Local energies of the spin-(1, ½) XX bond-alternating chain

Each cell n ∈ ℤ has spins aₙ and bₙ of lengths 1 and ½ (ħ = 1), and

H = Σₙ [aˣₙbˣₙ + aʸₙbʸₙ + 1.5 (bˣₙaˣₙ₊₁ + bʸₙaʸₙ₊₁)].

Bound the ground-state energy per cell, e, by Barta's inequality with Jastrow functions.

Bounds are rounded outwards (lower ones down, upper ones and ⟨H⟩ up), but a fraction's decimal after ≈ is rounded to the nearest. Gaps come from the printed bounds.

Turning every aₙ by π about z leaves no positive off-diagonal element. The ground state is then nonnegative, so for any ψ > 0, e is an average of the local energy Hψ/ψ per cell over configurations, and at least its minimum. For spins of length s and z component m, put ψ = φ Π √binomial(2s, s + m). A step from m to m ± 1 then contributes s ∓ m in place of a square root. A pattern lists the sites in the order a₁, b₁, a₂, … and repeats. In patterns, +, 0 and − are m = 1, 0 and −1.

For φ = 1 the local energy is 0 on +↑, −2.5 on +↓, −1.25 on 0↑, −0.625 on +↑0↑, −1.5 on +↑−↓ and −1.875 on +↓0↓, and a search of all patterns finds nothing lower than −2.5.

For φ = Πₙ u^((aᶻₙ)²), lowering aᶻₙ and raising bᶻₙ multiplies φ by u^(−2aᶻₙ + 1); lowering bᶻₙ and raising aᶻₙ₊₁, by u^(2aᶻₙ₊₁ + 1) (with the values before the move).

pattern | local energy | at u = 7/5
+↑ | 0 | 0.0000
+↓ | −2.5u⁻¹ | −1.7857
0↑ | −1.25u | −1.7500
+↑+↓ | −1.25u⁻¹ | −0.8929
+↓0↓ | −1.25u⁻¹ − 0.625u | −1.7679

Each piece of the local energy depends on at most two consecutive spins, so a configuration is a path through overlapping words, and the lowest is a cycle. The table shows a few, including the lowest from a search of them all, the pattern +↓, so e ≥ −25/14 ≈ −1.7857.

For φ = Πₙ u^(2 aᶻₙbᶻₙ) v^(2 bᶻₙaᶻₙ₊₁), lowering aᶻₙ and raising bᶻₙ multiplies φ by u^(2aᶻₙ − 1) v^(−2bᶻₙ₋₁ + 2aᶻₙ₊₁); lowering bᶻₙ and raising aᶻₙ₊₁, by u^(−2aᶻₙ + 2bᶻₙ₊₁) v^(−2aᶻₙ₊₁ − 1).

pattern | local energy | at u = 12/13, v = 11/13
+↑ | 0 | 0.0000
+↓ | −uv³ − 1.5u³v | −1.5575
0↑ | −0.5u⁻¹v − 0.75uv⁻¹ | −1.2765
+↑+↓ | −1.25uv | −0.9763
+↑−↓ | −1.5u⁻³v | −1.6137
+↓−↑ | −uv⁻³ | −1.5237
0↑0↓ | −1.25u⁻¹v⁻¹ | −1.6004
+↓0↑−↑0↓ | −0.25u⁻¹v − 0.375uv⁻¹ − 1.25uv | −1.6146

With words of four spins, the search finds no cycle below the pattern +↓0↑−↑0↓, so e ≥ −1.6146.

A matrix-product state of bond dimension 32 gives e ≤ −1.460. Each row below optimizes one factor for every product of z components of its type and of even degree. Distances count places in the order above. The factors printed above were simplified, so a row of the same type can do better. A gap is the distance to −1.460 as a fraction of |e| ≈ 1.460.

products | factors | e ≥ | gap | some lowest patterns | ⟨H⟩ in ψ | time
one site | 1 | −1.768 | 21% | +↓, 0↓, −↑ | −1.178 | 0.01 s
pairs, distance ≤ 1 | 3 | −1.607 | 10% | +↑−↓, +↓−↑, 0↑0↓ | −1.374 | 0.01 s
pairs, distance ≤ 2 | 5 | −1.542 | 5.6% | +↑−↓, +↓0↓, +↓−↑ | −1.389 | 0.02 s
pairs, distance ≤ 3 | 7 | −1.511 | 3.5% | 0↑0↓, +↑0↓−↑, +↓0↑−↑0↓ | −1.423 | 0.04 s
pairs, distance ≤ 4 | 9 | −1.500 | 2.7% | 0↑0↓, +↑−↑−↓, 0↑0↑0↓0↓ | −1.432 | 0.2 s
degree ≤ 4, distance ≤ 2 | 9 | −1.542 | 5.6% | +↑−↓, +↓0↓, +↓−↑ | −1.359 | 0.07 s
degree ≤ 4, distance ≤ 3 | 19 | −1.504 | 3.0% | 0↑0↓, +↑+↓−↓, +↑+↑−↓−↓ | −1.430 | 0.3 s

So local energies and that state give −1.500 ≤ e ≤ −1.460. The lower bound comes from the optimized factors of the row “pairs, distance ≤ 4”, by a separate certificate that is not printed. For comparison, locally translation-invariant density matrices on seven spins give e ≥ −1.480 (1 s), a gap of 0.020, which is 2.0 times narrower than the 0.040 of local energies. Altogether, with those density matrices, −1.480 ≤ e ≤ −1.460.